³⁷Ar in the d5/2–s1/2–d3/2 shell model with a Gaussian force, spin 9/2

³⁷Ar is modelled as ten protons and eleven neutrons outside an inert ¹⁶O core, in the finite basis of the orbits 0d5/2, 1s1/2 and 0d3/2 at ε = 0, 0.9 and 5.1 MeV. They interact only through the force v exp(−r₁₂²/(0.6 b)²), for oscillator orbitals of length b, with v = −72, −48, 24 and 120 MeV in triplet-even, singlet-even, triplet-odd and singlet-odd states. Bound E, the lowest of the 15 levels with spin I = 9/2.

Bounds are rounded outwards (lower ones down, upper ones up). Gaps come from the printed numbers.

Diagonal elements of the interaction V, in MeV:
d5/2–d5/2, J = 0…5: −1.52, −0.50, −0.29, −0.68, −0.13, −1.63
d5/2–s1/2, J = 2, 3: −0.06, −1.43 (T = 0) and −0.50, 0.17 (T = 1)
d5/2–d3/2, J = 1…4: −2.88, −1.36, −0.48, −1.63 (T = 0) and 0.31, −0.03, 0.11, −0.85 (T = 1)
s1/2–s1/2, J = 0, 1: −1.35, −2.02
s1/2–d3/2, J = 1, 2: −1.43, −0.52 (T = 0) and 0.17, −0.28 (T = 1)
d3/2–d3/2, J = 0…3: −0.91, −0.54, −0.16, −1.28
Between J = 0 pairs in d5/2, s1/2, d3/2, V ≈ [−1.52, −0.53, −1.49; −0.53, −1.35, −0.43; −1.49, −0.43, −0.91].

Average over all determinants of protons (d5/2)⁶ (s1/2)² (d3/2)², neutrons (d5/2)⁶ (s1/2)² (d3/2)³. Pair counts times means of the unrounded V, isospin 0 then 1, are 21·(−1.1536) + 45·(−0.2748) for d5/2–d5/2, 12·(−0.8602) + 36·(−0.1107) for d5/2–s1/2, 15·(−1.3971) + 45·(−0.2547) for d5/2–d3/2, 3·(−2.0197) + 3·(−1.3465) for s1/2–s1/2, 5·(−0.8602) + 15·(−0.1107) for s1/2–d3/2 and 3.75·(−1.0562) + 6.25·(−0.2883) for d3/2–d3/2. With Σε = 29.1, this centroid, taken without regard to spin, is −76.04.

H is the sum over 210 pairs of V + (ε₁ + ε₂)/20, whose lowest eigenvalues, with their (J, T), are at least −4.339 (1, 0), −2.844 (0, 1), −2.245 (3, 0), −2.092 (2, 0) and −1.992 (1, 0). So E ≥ 210·(−4.339) ≥ −911.19. By Sasaki's bound one pair state holds at most (21 − 1)/2 = 10 pairs, so filling the multiplets gives E ≥ 30·(−4.339) + 30·(−2.844) + 70·(−2.245) + 50·(−2.092) + 30·(−1.992) ≥ −537.00.

Minimizing ⟨H⟩ over two-body density matrices that obey necessary conditions gives a lower bound. Coupled to good angular momentum, the matrix has 63 entries, with ⟨I²⟩ = 99/4 (which fixes the spin only on average) and ⟨T²⟩ ≥ 3/4. D, Q and G require ⟨O†O⟩ ≥ 0 for O = aa, a†a† and a†a, and T1 and T2 require ⟨O†O + OO†⟩ ≥ 0 for a†a†a† and a†a†a, in blocks labelled by the rank and isospin of O. Where a row's optimum clearly violates a block not yet imposed, one is named.
conditions | blocks, largest size | E ≥ | gap | violated eigenvalue | time
D | 10, 5 | −462.03 | 8634% | G(2, 0): −11 | 30 ms
DQ | 20, 5 | −75.30 | 78% | G(1, 0): −0.042 | 40 ms
DG | 22, 8 | −80.01 | 182% | Q(1, 0): −0.17 | 60 ms
DQG | 32, 8 | −74.91 | 69% | – | 90 ms
+T1 | 45, 22 | −74.91 | 69% | – | 0.2 s
+T2 | 60, 66 | −74.90 | 69% | – | 1 s
From above, diagonalization (23 states, 40 ms) gives −71.77. So −74.90 ≤ E ≤ −71.77 MeV, with the lower bound from the +T2 row, whose own certificate isn't printed. Gaps to that upper bound are shares of 4.52 MeV, the depth of V's lowest eigenvalue.

In the trial state, the DQG certificate's squares make up its gap of 3.14 MeV (Q 51%, G 49%). Of its 12 G blocks, this matters most. Listed, from unrounded values, are the lowest eigenvalue at the DQ optimum, the MeV lost if the block is dropped, its squares' value in the trial state, and the main transitions in its leading square.
block | eigenvalue | loss | value | transitions
(1, 0) | −0.04 | 0.33 | 1.25 | 67% d3/2→d5/2, 16% s1/2→s1/2, 14% d3/2→s1/2

The orbits' occupations (uncertified), and the number of pairs in the fullest J = 0 isotriplet:
optimum | d5/2 | s1/2 | d3/2 | pairs
DQ | 11.42 | 3.99 | 5.60 | 3.00
DQG | 11.49 | 3.99 | 5.52 | 2.98
+T1 | 11.49 | 3.99 | 5.52 | 2.98
+T2 | 11.50 | 3.99 | 5.51 | 2.98
diagonalization | 10.95 | 3.94 | 6.11 | 2.91

The lowest level of each of these spins, with the same H, has these two lower bounds and upper bound:
I | DQG | +T2 | E ≤
1/2 | −78.31 | −78.17 | −76.24
3/2 | −78.34 | −78.13 | −77.75
5/2 | −77.89 | −77.62 | −76.32
7/2 | −76.70 | −76.65 | −76.55
9/2 | −74.91 | −74.90 | −71.77
11/2 | −72.68 | −72.68 | −72.66
13/2 | −67.83 | −67.83 | −67.82
These figures can't order I = 1/2 against I = 3/2. Above the I = 3/2 level, I = 7/2 lies at 1.10 to 1.58, I = 5/2 lies at 0.13 to 1.81 and I = 11/2 lies at 5.07 to 5.47 MeV, and I = 9/2 and 13/2 lie above it too. A mixture of the I = 7/2 and 11/2 trial states has the same ⟨I²⟩ as I = 9/2 and an energy of at most −74.79, so no further positivity condition could lift that spin's bound above that energy.